Bose–Hubbard model on the pyrochlore lattice at filling 3

Each site of the infinite pyrochlore lattice (corner-sharing tetrahedra) holds any number of bosons, n = b†b. A site has 6 neighbours.
H = −Σ_⟨ij⟩ K_ij + Σ u_i, with K_ij = b_i†b_j + h.c. and u = 50n(n − 1).
Bound e, the lowest energy per site at mean density ⟨n⟩ = 3.

Bounds and percentage ranges are rounded outwards (lower ends down, upper ends up). Gaps and other percentages come from the printed numbers.

Anderson's bound writes H as a sum of overlapping cluster Hamiltonians h, each at least its lowest level. A chemical potential handles the density: replacing u by v = u − 220n shifts e by −660. Each h conserves N = Σ n, so small N can be diagonalized (levels at or near the minimum are rounded down, to certified floors). For the tail of large N, h is bounded by a sum of one-site floors, since ±K_ij ≤ n_i + n_j.
A bond has h = −K₁₂ + (1/6)(v₁ + v₂). On |3, 3⟩, |4, 2⟩, |5, 1⟩, |6, 0⟩ (symmetrized) it is [−120, −2√6, 0, 0; −2√6, −310/3, −√10, 0; 0, −√10, −160/3, −√6; 0, 0, −√6, 30]. For N = 0…6 the lowest levels are 0, −37.667, −73.57, −95.418, −114.027, −119.886, −121.3436. For whole n the floor is (25/3)n² − 46n ≥ 10n − 93 on each end, so h ≥ 10N − 186, which is at least −116 from N = 7 on. So e ≥ 660 + 3 × (−121.3436) ≥ 295.969.

For the star of bonds around a site, let h be 0.78u − 192n at the centre, plus the mean of 0.22u − 53n − 3K over its 6 neighbours. For N = 0…24 the lowest levels are 0, −192.008, −306.029, −342.165, −351.271, −360.291, −369.223, −378.064, −386.806, −395.441, −401.098, −406.581, −411.895, −417.038, −421.997, −426.746, −428.948, −430.885, −432.579, −434.031, −435.222, −436.1015, −434.845, −433.23, −431.303, and none is below −429.071 from there to N = 28. For whole n the floor is 39n² − 234n ≥ 5n − 366 on the centre and (11/6)n² − (67/6)n ≥ 5n − 106/3 on each of 6 tips, so h ≥ 5N − 578, which is at least −433 from N = 29 on. The stars add up to H with u replaced by u − 245n, so e ≥ 735 − 436.1015 ≥ 298.898.

Trial states bound e from above. The best Gutzwiller product of one-site states that was found has n = 3. On-site energy 300 and hopping 0 give e ≤ 300.000. Products of clusters of 2 sites, holding 1/6 of the bonds, give 299.881. Those of 3 sites, holding 1/3 of the bonds, give 299.744. Those of 4 sites, holding 1/2 of the bonds, give 299.586. A pair gas starts from n = 3 everywhere, with energy 300. Exciting a bond to (|4, 2⟩ + |2, 4⟩)/√2 costs Δ = 100, with matrix element τ = 2√6. Let ψ be the square root of a distribution that excites disjoint bonds with weight y² each, y = 0.048. As ψ ≥ 0 and no off-diagonal element of H is positive, other hops can be dropped, and a bond that is excited with probability w adds at most w(Δ − 2τ/y). The monomer–dimer recursion gives w ≥ 0.002247. With 3 bonds per site that adds at most −0.701, so e ≤ 299.299.

In the table, a cluster's bonds first have equal weights within a class, each with its share of its ends. Then each u, n and bond gets its own weight. The chemical potential is optimized for every entry. Sectors up to the listed N are certified one by one, on symmetric states, which hold the lowest level by Perron–Frobenius. A 4-clique is four mutually bonded sites. Gaps from the reweighted bounds to 299.299 are relative to T = 1.38, the size of the retained hopping energy in the pair gas.
clusters | sites | N ≤ | states in the largest sector | e ≥ (equal) | e ≥ (reweighted) | gap | seconds
bonds | 2 | 24 | 13 | 295.969 | 295.969 | 241% | 0.06
triangles | 3 | 12 | 19 | 297.458 | 297.458 | 133% | 0.04
4-cliques | 4 | 16 | 64 | 298.108 | 298.108 | 86% | 0.08
stars | 7 | 27 | 5353 | 298.640 | 298.900 | 29% | 3

Once averaged over the lattice's symmetries, a state has the same ⟨n⟩, ⟨u⟩ and ⟨K⟩ throughout each class, and reweighting exploits that. The optimum of the equally weighted stars has these uncertified averages:
part | averages | its best share of the class's u or K
α: 1 site of degree 6 | ⟨n⟩ = 3.00, ⟨u⟩ = 302.46 | 0.78
β: 6 sites of degree 1 | ⟨n⟩ = 3.00, ⟨u⟩ = 300.79 | 0.22
6 bonds α–β | ⟨K⟩ = 1.00 | 1.00
After reweighting, ⟨u⟩ = 301.64 on sites and ⟨K⟩ = 0.91 on bonds. Leaving the weights of n or of u unoptimized gives 298.679 or 298.640. With all weights free, also making equivalent sites agree on every P(n) up to n = 6 adds nothing visible. At the reweighted optimum (298.900) the 7-site cluster has N = 21. Thus 298.900 ≤ e ≤ 299.299, and the Gutzwiller bound is too high by 50% to 80% of T.

With the hopping scaled by s, using reweighted 4-cliques:
s | e ≥ | Gutzwiller e ≤ | its largest |⟨b⟩|
1/4 | 299.903 | 300.000 | 0
1/2 | 299.585 | 300.000 | 0
3/4 | 299.000 | 300.000 | 0
5/4 | 296.878 | 299.973 | 0.41
3/2 | 295.304 | 299.260 | 0.86
2 | 291.212 | 296.030 | 1.16
As e is concave in s, the true hopping energy at s = 1 is at least (295.304 − 299.299)/0.5 = −7.99 and at most (299.299 − 299.903)/0.75 < −0.805.